An exciton in a dielectric quantum well

Both carriers lie in the midplane of a slab of width L = 0.25, with 3/2 times its surroundings' permittivity, so v = 1/r + 2Σ 0.2ⁿ/√(r² + 0.0625n²) over n ≥ 1. In excitonic units the relative motion in the continuum plane has H = −½∇² + V, with V = −v. Enclose E, the lowest level with angular momentum m = 1.

Bounds are rounded outwards (lower ones down, upper ones up), and coefficients so as to lower each tangent and raise the parabola. Gaps and percentages come from the printed numbers.

On radial functions, with measure r dr, H = −½(d²/dr² + (1/r)d/dr) + 0.5/r² + V. Near 0, v ≈ 1/r + 1.785, and far out v ≈ 1.5/r − (15/512)/r³. Since V ≥ −1.5/r, the Coulomb level with no nodes, n = 3/2, gives E ≥ −1.5²/(2·1.5²) = −1/2. V is convex in 1/r, so it lies above its tangent at r = 1.6, −0.0124 − 1.47/r. Hence E ≥ −0.0124 − 1.47²/(2·1.5²) ≥ −0.4926. V is concave in r², so it lies below the parabola −0.829 + 0.03782r² that touches at r = 2.7. Its frequency is ω = √0.07564, so E ≤ −0.829 + 2ω ≤ −0.278.

The positive function ψ = r (r + 0.14)^(0.0364) exp(−0.98r) has
  Hψ/ψ = V − 0.4802 + 1.08/r + 0.425672/(r + 0.14) + 0.01753752/(r + 0.14)².
Interval arithmetic shows that this exceeds −0.49 everywhere, so by Barta's theorem E does too.
Some values, each from the unrounded v:
r | r·v | V | tangent | parabola | Hψ/ψ
0.06 | 1.10 | −18.4 | −24.5 | −0.829 | 1.68
0.2 | 1.28 | −6.42 | −7.36 | −0.827 | −0.0988
0.5 | 1.42 | −2.85 | −2.95 | −0.820 | −0.462
1 | 1.48 | −1.48 | −1.48 | −0.791 | −0.488
2 | 1.49 | −0.747 | −0.747 | −0.678 | −0.484
3 | 1.50 | −0.499 | −0.502 | −0.489 | −0.482
5 | 1.50 | −0.300 | −0.306 | 0.117 | −0.480
10 | 1.50 | −0.150 | −0.159 | 2.95 | −0.480

Temple's E ≥ ⟨H⟩ − variance/(ρ − ⟨H⟩) needs a floor ρ under all but one level of m = 1. The tangent at r = 4.3, with n = 5/2, gives −0.0008 − 1.496²/(2·2.5²) ≥ −0.1799. That is used as ρ. The trial φ = r (1 + (19/30)r)exp(−1.3r) has Hφ = r (0.58 − (3211/6000)r)exp(−1.3r) + (V + 1/r)φ, so ⟨H⟩ ≈ 0.5004 − 0.9804 = −0.4800, the first term being kinetic, with variance 0.00279. Subtracting 0.00279/0.300 gives E ≥ −0.4893.

Lehmann's and Ritz's bounds from r (1 + (α − 2/3)r)exp(−αr), with a geometric sequence of α chosen afresh in each row. The moments (uncertified) are Ritz's, and the variance is that of the mixture with the highest Temple bound. Gaps are relative to the binding at the best upper bound.
functions | first α | ratio | ⟨r⟩ | ⟨v⟩ | variance | lower | upper | gap/binding | seconds, given the α
1 | 1.3 | – | 1.94 | 0.980 | 0.0028 | −0.4893 | −0.4799 | 0.019 | 0.01
2 | 1.2 | 2 | 2.02 | 0.953 | 2.2e-4 | −0.48279 | −0.48218 | 0.0013 | 0.01
3 | 0.63 | 2 | 2.07 | 0.942 | 1.6e-4 | −0.48262 | −0.48248 | 2.9e-4 | 0.01
5 | 0.7 | 1.5 | 2.07 | 0.941 | 5.2e-6 | −0.4825393 | −0.4825337 | 1.2e-5 | 0.02
8 | 0.5 | 1.5 | 2.07 | 0.941 | 6.5e-8 | −0.48253450 | −0.48253428 | 4.6e-7 | 0.03

So −0.48253450 ≤ E ≤ −0.48253428. Half of the variance comes from r < 0.86 with one function, and from r < 0.47 with 8. Relative to the binding energy, the earlier lower bounds fall short of the best upper one by 3.6% (Coulomb), 2.1% (tangent) and 1.5% (Barta).

Some low levels:
m, level | tangent | parabola | lower | upper
0, 1 | −3.337 | −1.058 | −3.03520 | −3.03519
1, 1 | −0.4926 | −0.278 | −0.48254 | −0.48253
0, 2 | −0.4926 | −0.1247 | −0.43710 | −0.43709
2, 1 | −0.1799 | −0.1247 | −0.17923 | −0.17922
1, 2 | −0.1799 | −0.07 | −0.17640 | −0.17639
0, 3 | −0.1799 | −0.0449 | −0.16604 | −0.16603
So 2p lies at least 0.0454 below 2s, with which 1/r makes it degenerate. The first two s levels' upper bounds give binding energies in the ratio 6.9, against 9 for 1/r.